Ring puckering of 3-oxetanone

Let x measure the puckering of the four-membered ring in 3-oxetanone (SMILES O=C1COC1), as mass-weighted distance from planarity along a relaxed path, in units of 1.2 √u Å. In cm⁻¹, on the whole line,

H = −11.7 d²/dx² + V, V = 368.8x² + 26.1x⁴.

V was fitted to MP2/def2-TZVP energies for |x| ≤ 1.3 (rms error under 0.5 cm⁻¹); the rounded numbers define H. Bound the lowest even and odd levels, E₀ and E₁, and their difference δ. All claims are about this model, not about experiment.

Bounds, including derived ones and any figure marked "at most", are rounded outwards (lower ones down, upper ones up). Widths, ratios and the percentage come from the printed numbers.

V has a single minimum, at x = 0, with harmonic quantum 131.4. A tangent to V as a function of x² is an oscillator that lies under it:

V ≈ −0.2114 + 373.498x² + 26.1(x² − 0.09)².

Dropping the last term gives E₀ ≥ 65.894, from −0.2114 + √(11.7·373.498). That falls short of the best upper bound below by 0.61% of the zero-point energy, 66.30. The tangent at x² = 0.3 gives E₁ ≥ 198.856, from −2.3490 + 3√(11.7·384.46).

Bazley and Fox keep part of what was dropped: R² ≥ RPR for any projector P. For that take

V = −17.54964 + 411.604x² + 26.1(x² − 0.82)².

Its oscillator has states |n⟩ at −17.54964 + 69.3957(2n + 1), and R = x² − 0.82 has ⟨n|R|n⟩ = 0.08430(2n + 1) − 0.82 and ⟨n + 2|R|n⟩ = 0.08430√((n + 1)(n + 2)). The rest of V is 26.1R². With P on the first N states of a given parity, only finitely many levels move. For N = 1, R|0⟩ = −0.7357|0⟩ + 0.1192|2⟩, so the even block is

[65.973, −2.289; −2.289, 329.800],

with lowest eigenvalue at least 65.953; the first unmoved even level is 607.0. The smaller of the two bounds E₀, and is already above the tangent bound. Upper ends in the table are Ritz values in the same N + 1 states.

N | E₀ | E₁ | δ | width/final δ | time
1 | [65.95, 66.30] | [198.9, 200.1] | [132.6, 134.2] | 0.012 | 6 ms
2 | [66.29588, 66.29631] | [200.06886, 200.06978] | [133.7725, 133.7739] | 1.0×10⁻⁵ | 8 ms
3 | [66.296288, 66.296303] | [200.06966, 200.06977] | [133.77335, 133.77349] | 1.0×10⁻⁶ | 7 ms
4 | [66.296302382, 66.296302402] | [200.069768422, 200.069768457] | [133.77346, 133.77347] | 7.5×10⁻⁸ | 8 ms

The two brackets separate at N = 1. At N = 2 the lower bound on E₀ is off by at most 0.00043 and the upper one by at most 7.7×10⁻⁶. The last row also gives E₂ in [336.14958, 336.15001] and E₃ in [474.4321, 474.4333]. So the fundamental of 3-oxetanone is 1.018 times the harmonic one, and the next spacing, in [136.07981, 136.08025], is provably larger than δ.

With the same V and other masses, and R chosen afresh for each:

change | kinetic coefficient | N | E₀ | δ | lower end/133.77346
D for H throughout | 9.14 | 4 | [58.5349, 58.5350] | [117.99, 118.00] | 0.882
T for H throughout | 7.59 | 4 | [53.3033, 53.3034] | [107.37, 107.38] | 0.803

Gaps and ratios use the printed bounds unless stated. Intermediate decimals and uncertified values are each rounded from full precision. The final bounds are the row N = 4, and the worked block is the row N = 1.